The 4dπ level of ClNa²⁷⁺ at R = 0.5 bohr

An electron in ℝ³ has H = −½Δ − 17/r_A − 11/r_B in atomic units, with A and B fixed 0.5 apart. In ξ = (r_A+r_B)/0.5 and η = (r_B−r_A)/0.5, 4dπ has axial angular momentum m = 1, one node in ξ and one node in η. We enclose the 4dπ eigenvalue E.

Bounds are rounded outwards (lower ones down, upper ones up). Gaps and percentages come from the printed numbers, unless stated otherwise.

At R = 0 the level is the 4d state of charge 28, at −49/2. 3pπ and 4dπ never cross, so at large R they end at −289/18 (n = 3 on A) and −289/32 (n = 4 on A), 4dπ with parabolic numbers n₁ = 1, n₂ = 1.

With E = −8p², 2r_Ar_B(H−E) splits into
X = −∂(ξ²−1)∂ + 1/(ξ²−1) + p²(ξ²−1) − 14ξ on ξ > 1 and Y = −∂(1−η²)∂ + 1/(1−η²) + p²(1−η²) − 3η on |η| < 1.
Let α be X's second eigenvalue, and β Y's second. Both grow with p, and they cancel at the p of 4dπ. So any p and λ with α ≥ λ ≥ −β prove E ≥ −8p², and the reverse inequalities prove the reverse.

For a lower bound take p = 1.725 and λ = −7.8, and put ν = 14/2p = 280/69 and x = 3.45(ξ−1). Expand in Laguerre functions, f = √x e^(−x/2) Σ cₖLₖ⁽¹⁾(x), whose squared norms go as the binomials C(k+1,1). X is the diagonal 6.9(k+1) − ν(ν−1) − 14, plus D†D with D = x d/dx + x/2 − 211/69, minus 1.725/(x+6.9). D†D is a sum of squares that link neighbouring k. The last term is −1/4 plus more squares, since f²x/(x+6.9) is the minimum of (f−d)² + xd²/6.9 over a second series d with coefficients dₖ. Dropping the squares that reach k ≥ 3 can only lower X + 7.8. It leaves a diagonal tail ≥ 8.74 and this form, exact in the proof and rounded here:
−11.96c₀² − 10.12c₁² + 5.523c₂² + (2.558c₀ + 2c₁)² + 2(1.558c₁ + 3c₂)² + 0.25(c₀ − d₀)² + 0.5(c₁ − d₁)² + 0.75(c₂ − d₂)² + 0.07246(d₀ − d₁)² + 0.2174(d₁ − d₂)².
Gaussian elimination, here and below on the exact form, gives the pivots 0.322 (d₀), −5.36 (c₀), 0.774 (d₁), 3.72 (c₁), 0.900 (d₂), 0.661 (c₂). Each negative one counts an eigenvalue under λ, and with one negative pivot, α ≥ −7.8.

On series Σ (2l+1)uₗPₗ⁽¹⁾(η) of associated Legendre functions, Y − 7.8 has the form Σ C(l+1,2)[(2l+1)(l²+l−10.8)uₗ² + 3(l+2)(uₗ−uₗ₊₁)² + 2.975625(l+2)(l+3)(uₗ−uₗ₊₂)²/(2l+3)]. Dropping the squares that reach l ≥ 6 leaves a tail ≥ 31.2 and this symmetric 5×5 band matrix:
l | diagonal | to l+1 | to l+2 | pivot
1 | −10.26 | −9 | −7.142 | −10.3
2 | −1.495 | −36 | −25.51 | 6.40
3 | 243.1 | −90 | −59.51 | 110
4 | 1124 | −180 | – | 626
5 | 3408 | – | – | 3238
With one negative pivot, β ≥ 7.8 and E ≥ −8(1.725)² ≥ −23.81.

For an upper bound keep every square, but set the coefficients with k ≥ 3 or l ≥ 6 to zero, which can only raise α and β. At p = 1.71, λ = −7.9 and ν = 700/171, X + 7.9 gives
−12.17c₀² − 10.67c₁² + 4.519c₂² + (2.594c₀ + 2c₁)² + 2(1.594c₁ + 3c₂)² + 3(0.5936c₂)² + 0.25(c₀ − d₀)² + 0.5(c₁ − d₁)² + 0.75(c₂ − d₂)² + 0.07310(d₀ − d₁)² + 0.2193(d₁ − d₂)² + 0.4386d₂²,
with pivots 0.323 (d₀), −5.39 (c₀), 0.776 (d₁), 3.51 (c₁), 1.34 (d₂), −1.82 (c₂), so α < −7.9. Y − 7.9 gives Σ C(l+1,2)[(2l+1)(l²+l−10.9)uₗ² + 3(l+2)(uₗ−uₗ₊₁)² + 2.9241(l+2)(l+3)(uₗ−uₗ₊₂)²/(2l+3)]:
l | diagonal | to l+1 | to l+2 | pivot
1 | −10.68 | −9 | −7.018 | −10.7
2 | −3.436 | −36 | −25.06 | 4.15
3 | 237.7 | −90 | −58.48 | 24.0
4 | 1226 | −180 | – | −2006
5 | 3894 | – | – | 4105
With 2 negative pivots, β < 7.9 and E < −23.39.

Keeping N Laguerre and L Legendre terms, and tuning p, gives these bounds on E. The spreads are the distances between the two bounds on α, and on β, at the true p.
N | L | α spread | β spread | lower | upper | gap/(−E) | time
0 | 0 | – | – | −40.1 | none | – | 5 ms
3 | 3 | 0.05 | 1 | −25.8 | −23.4 | 10% | 8 ms
3 | 5 | 0.05 | 0.007 | −23.642 | −23.563 | 0.33% | 7 ms
4 | 7 | 0.0002 | 4×10⁻⁶ | −23.60129 | −23.60093 | 0.0015% | 8 ms
5 | 7 | 7×10⁻⁶ | 4×10⁻⁶ | −23.601124 | −23.601107 | 7.2×10⁻⁵% | 8 ms
6 | 9 | 4×10⁻⁷ | 7×10⁻¹⁰ | −23.60111333 | −23.60111273 | 2.5×10⁻⁶% | 9 ms
The first row, with no squares, solves 8p + 7/p − 49/p² = 11.25. With long cuts but one whole group of squares omitted, the bound is −29.7 without D†D (26% too low), −28.8 without 3(1−η) (22% too low), −26.7 without p²(1−η²) (13% too low) and −23.72 without the differences of the dₖ (0.50% too low).

Uncertified, the eigenfunctions of X and Y for 4dπ have ⟨ξ⟩ = 2.191, ⟨ξ²⟩ = 5.994, ⟨η⟩ = −0.116 and ⟨η²⟩ = 0.394. So ⟨1/r_A⟩ = 4(2.191 − 0.116)/(5.994 − 0.394) = 1.48, ⟨1/r_B⟩ = 4(2.191 + 0.116)/(5.994 − 0.394) = 1.65. Their unrounded values give ⟨−½Δ⟩ = 19.7 and, by the virial theorem, dE/dR = 7.8.

Going through the united atom's n = 4 shell, cuts that reach a gap of 0.01% before rounding give:
level | ξ, η nodes | p | N | L | E
4sσ | 3, 0 | 1.5 | 6 | 5 | [−16.880, −16.877]
4pσ | 2, 1 | 1.7 | 5 | 6 | [−22.013, −22.011]
4pπ | 2, 0 | 1.5 | 4 | 5 | [−18.483, −18.480]
4dσ | 1, 2 | 1.9 | 4 | 7 | [−30.097, −30.095]
4dπ | 1, 1 | 1.7 | 4 | 6 | [−23.602, −23.600]
4dδ | 1, 0 | 1.6 | 4 | 5 | [−20.193, −20.192]
4fσ | 0, 3 | 1.9 | 4 | 8 | [−30.368, −30.366]
4fπ | 0, 2 | 1.8 | 3 | 7 | [−26.785, −26.782]
4fδ | 0, 1 | 1.7 | 3 | 6 | [−23.874, −23.873]
4fφ | 0, 0 | 1.6 | 3 | 4 | [−21.612, −21.609]
This proves 4fσ < 4dσ < 4fπ < 4fδ < 4dπ < 4pσ < 4fφ < 4dδ < 4pπ < 4sσ.